Casimir bounds for V₁₆ as a ring of 8 with a dangling site on each vertex

All 16 sites are V⁴⁺ (s = 1/2). H = Σ J Sᵢ·Sⱼ over 16 bonds (model values, cm⁻¹):
J = 120 on 1–9, 2–10, 3–11, 4–12, 5–13, 6–14, 7–15, 8–16
J = 60 on 1–2, 1–8, 2–3, 3–4, 4–5, 5–6, 6–7, 7–8
Bound E₀, the lowest of its 65,536 energies, by splitting H into solvable pieces.

Bounds are rounded outwards (lower ones down, upper ones up). Gaps, the slack and its shares come from the printed numbers.

If H is a sum of pieces, E₀ is at least the sum of their lowest eigenvalues. S(A) sums the spins on the sites A, so S(A)² = Σ s(s+1) + 2Σ Sᵢ·Sⱼ. Two such spins of sizes a and b, coupled to c (written a ⊗ b → c), have S(A)·S(B) = [c(c+1) − a(a+1) − b(b+1)]/2. Images are under the 16 symmetries generated by (2 8)(3 7)(4 6)(10 16)(11 15)(12 14) and (1 2 3 4 5 6 7 8)(9 10 11 12 13 14 15 16).

Minimizing each bond, E₀ ≥ −8×60×(1/2)×(1/2 + 1) − 8×120×(1/2)×(1/2 + 1) = −1080. That would need S₁·S(2,8,9) = −3×0.75 = −2.25, below its minimum −1.25.

A star is a site with some of its neighbours. A linear program shares the couplings among stars:
  30 S₁·S(2,9) ≥ −30×(1/2)×(1 + 1) = −30 [16 images]
  60 S₁·S₉ ≥ −60×(1/2)×(1/2 + 1) = −45; likewise S₂·S₁₀, S₃·S₁₁, S₄·S₁₂, S₅·S₁₃, S₆·S₁₄, S₇·S₁₅ and S₈·S₁₆
Pairs in several pieces get their full J: 2×30 = 60 on 1–2; 60 + 2×30 = 120 on 1–9 (and pairs equivalent by symmetry). So E₀ ≥ −16×30 − 8×45 = −840.

Any state's mean energy bounds E₀ from above. A collinear state with 2, 4, 6, 8, 9, 11, 13, 15 down satisfies every bond and gives −8×30 − 8×15 = −360. In a coupled state Sᵢ acts as gᵢS(A) (projection theorem), with g = 1 at first. Joining A to B adds the energy K times the product S(A)·S(B), where K = Σ J gᵢgⱼ over the bonds between them:
  S₅ with S₁₃, 1/2 ⊗ 1/2 → 0: product (0 − 0.75 − 0.75)/2 = −0.75, K = 120, energy −90.
  S₇ with S₁₅, 1/2 ⊗ 1/2 → 0: product (0 − 0.75 − 0.75)/2 = −0.75, K = 120, energy −90.
  S₂ with S₁₀, 1/2 ⊗ 1/2 → 0: product (0 − 0.75 − 0.75)/2 = −0.75, K = 120, energy −90.
  S₁ with S₉, 1/2 ⊗ 1/2 → 0: product (0 − 0.75 − 0.75)/2 = −0.75, K = 120, energy −90.
  S₈ with S₁₆, 1/2 ⊗ 1/2 → 0: product (0 − 0.75 − 0.75)/2 = −0.75, K = 120, energy −90.
  S₃ with S₁₁, 1/2 ⊗ 1/2 → 0: product (0 − 0.75 − 0.75)/2 = −0.75, K = 120, energy −90.
  S₄ with S₁₂, 1/2 ⊗ 1/2 → 0: product (0 − 0.75 − 0.75)/2 = −0.75, K = 120, energy −90.
  S₆ with S₁₄, 1/2 ⊗ 1/2 → 0: product (0 − 0.75 − 0.75)/2 = −0.75, K = 120, energy −90.
So E₀ ≤ −8×90 = −720, with S = 0.

method | certified E₀ | relative gap to −745.03
16 bonds | ≥ −1080.00 | 45%
+ 32 stars | ≥ −840.00 | 13%
+ mixtures of S(A)², S(B)², S(A)·S(B) on pairs, ≤ 6 connected sites, stars or bicliques (<0.1 s) | ≥ −840.00 | 13%
SDP, ⟨O†O⟩ ≥ 0 for O linear in the spins (13 moments, <0.1 s) | ≥ −1080.01 | 45%
SDP, O quadratic (402 moments, 0.5 s) | ≥ −745.16 | 0.017%
collinear | ≤ −360.00 | 52%
coupled | ≤ −720.00 | 3.4%
matrix-product state (58 multiplets kept, S = 0, 0.5 s) | ≤ −745.03 | 0

Uncertified ⟨Sᵢ·Sⱼ⟩, averaged over images, in the matrix-product state (coupled state in brackets): −0.109 (0.000) on 1–2, −0.722 (−0.750) on 1–9. The last split's slack, −745.03 + 840 = 94.97, divides among its pieces by how far their means in that state (from unrounded correlations) exceed their minima:
piece | mean | minimum | share with images
30 S₁·S(2,9) | −24.9 | −30 | 86%
60 S₁·S₉ | −43.3 | −45 | 14%